What does it cost to align the spins of Ac⁷⁵⁺?

Ac⁷⁵⁺ (silicon-like actinium) has 14 electrons and a fixed nucleus, with H = Σᵢ(−½∇ᵢ² − 89/rᵢ) + W (continuum, nonrelativistic, atomic units), where W sums 1/rᵢⱼ over 91 pairs. Bound the lowest energy E(S) at total spin S = 0, 1, 2, 3, 4, 5, 6 and 7, and compare it with the ground state's, E₀.

Bounds, including those on the percentage cost of full polarization, are rounded outwards (lower ones down, upper ones up). Gaps and percentages come from the printed numbers.

The Hartree–Fock determinant [Ne] 3s² 3p² ³P gives E₀ ≤ −16497. A multiplet of spin S or more has a component with 7 + S electrons up and 7 − S down, which fill levels separately. Without W, shell n holds n² of each at −3960.5/n²:

S | up, by shell | down, by shell | Σ 1/(2n²) | E(S) ≥
0 | 1 + 4 + 2 | 1 + 4 + 2 | 20/9 | −17603
1 | 1 + 4 + 3 | 1 + 4 + 1 | 20/9 | −17603
2 | 1 + 4 + 4 | 1 + 4 | 20/9 | −17603
3 | 1 + 4 + 5 | 1 + 3 | 155/72 | −17053
4 | 1 + 4 + 6 | 1 + 2 | 25/12 | −16503
5 | 1 + 4 + 7 | 1 + 1 | 145/72 | −15953
6 | 1 + 4 + 8 | 1 | 35/18 | −15402
7 | 1 + 4 + 9 | 0 | 3/2 | −11882

This already excludes S ≥ 5 for the ground state. Smearing the 14 electrons to Gaussians of width s lowers their repulsion, and their difference from a screening charge (charges q shaped like exp(−r²/a²)) has a positive Coulomb energy. Dropping that square gives Onsager's inequality W ≥ Σᵢu(rᵢ) − D, with u(r) = maxₛ[Σq erf(r/√(a² + s²))/r − 1/(√(2π)s)] and D = ΣΣqq′/√(π(a² + a′²)). That leaves independent electrons, whose lowest levels we add up. In −½∇² − 89/r + u with no condition on the spin, (q, a) = (1.8, 0.017), (6.8, 0.05), (5.4, 0.14) gives D ≤ 1146.09 and, per electron, the lower bounds 1s² −3727.27, 2s² −841.80, 2p⁶ −826.93, 3s² −353.07, 3p² −347.33, so E₀ ≥ −15500.52 − 1146.09 ≥ −16647.

Refitting the screening for each S, and taking a determinant of that spin, brackets each excitation energy:

S | determinant | E(S) ≤ | E(S) ≥ | E(S) − E₀
0 | [Ne] 3s² 3p² | −16496 | −16647 | 0 to 151
1 | [Ne] 3s² 3p² | −16497 | −16647 | 0 to 150
2 | [Ne] 3s 3p³ | −16493 | −16641 | 0 to 154
3 | 1s² 2s² 2p⁵ 3s 3p³ 3d | −16012 | −16151 | 346 to 635
4 | 1s² 2s² 2p⁴ 3s 3p³ 3d² | −15528 | −15656 | 841 to 1119
5 | 1s² 2s² 2p³ 3s 3p³ 3d³ | −15041 | −15158 | 1339 to 1606
6 | 1s² 2s 2p³ 3s 3p³ 3d⁴ | −14540 | −14644 | 1853 to 2107
7 | 1s 2s 2p³ 3s 3p³ 3d⁵ | −11134 | −11208 | 5289 to 5513

Here are the certificates for four of these rows. For S = 2, (q, a) = (1.9, 0.017), (6.5, 0.05), (5.5, 0.13) and D ≤ 1158.09 (the unrounded sum of self-energies near 84.7, 337, 92.8 and cross terms near 264, 89.9, 290). For S = 3, (q, a) = (1.8, 0.017), (5.7, 0.05), (6.3, 0.13) and D ≤ 1064.81 (the unrounded sum of self-energies near 76.0, 259, 122 and cross terms near 219, 97.6, 291). For S = 5, (q, a) = (1.8, 0.017), (4.3, 0.052), (7.7, 0.13) and D ≤ 945.60 (the unrounded sum of self-energies near 76.0, 142, 182 and cross terms near 160, 119, 267). For S = 7, (q, a) = (1.3, 0.024), (4.3, 0.061), (8.4, 0.14) and D ≤ 799.95 (the unrounded sum of self-energies near 28.1, 121, 201 and cross terms near 96.2, 86.7, 267). Lower bounds on the filled levels:

subshell | S = 2 | S = 3 | S = 5 | S = 7
1s | 1↑ 1↓ −3725.09 | 1↑ 1↓ −3739.22 | 1↑ 1↓ −3759.27 | 1↑ −3798.00
2s | 1↑ 1↓ −841.01 | 1↑ 1↓ −847.32 | 1↑ 1↓ −856.25 | 1↑ −867.60
2p | 3↑ 3↓ −826.06 | 3↑ 2↓ −833.66 | 3↑ −844.68 | 3↑ −859.16
3s | 1↑ −352.91 | 1↑ −354.97 | 1↑ −357.39 | 1↑ −360.05
3p | 3↑ −347.11 | 3↑ −349.48 | 3↑ −352.37 | 3↑ −355.69
3d | empty | 1↑ −340.68 | 3↑ −344.02 | 5↑ −347.39

So E(2) ≥ −15482.80 − 1158.09 ≥ −16641, E(3) ≥ −15085.47 − 1064.81 ≥ −16151, E(5) ≥ −14211.64 − 945.60 ≥ −15158 and E(7) ≥ −10407.15 − 799.95 ≥ −11208. As −16151 > −16497, every ground state of Ac⁷⁵⁺ has S ≤ 2. S = 2 is not excluded: its determinant is 4 above the best one, but its gap is 148. Between neighbouring rows the bounds prove E(2) < E(3), E(3) < E(4), E(4) < E(5), E(5) < E(6) and E(6) < E(7).

Each gap, split by evaluating the steps in the determinant, against its exchange energy X (uncertified):

S | gap | smearing loss | dropped square | the rest | X | gap/X
0 | 151 | 70 | 80 | 1 | 171 | 0.88
1 | 150 | 69 | 80 | 1 | 171 | 0.88
2 | 148 | 67.8 | 79.6 | 0.6 | 174 | 0.85
3 | 139 | 64 | 73 | 2 | 167 | 0.83
4 | 128 | 59 | 68 | 1 | 163 | 0.79
5 | 117 | 53 | 63 | 1 | 160 | 0.73
6 | 104 | 46.5 | 57.0 | 0.5 | 161 | 0.65
7 | 74 | 28 | 44 | 2 | 144 | 0.51

From S = 0 to 7 the antiparallel pairs, which no Fermi hole keeps apart, go from 49 to 0, and the smearing loss from 41% to 19% of X. Full polarization costs between 32.0% and 33.2% of the total binding energy.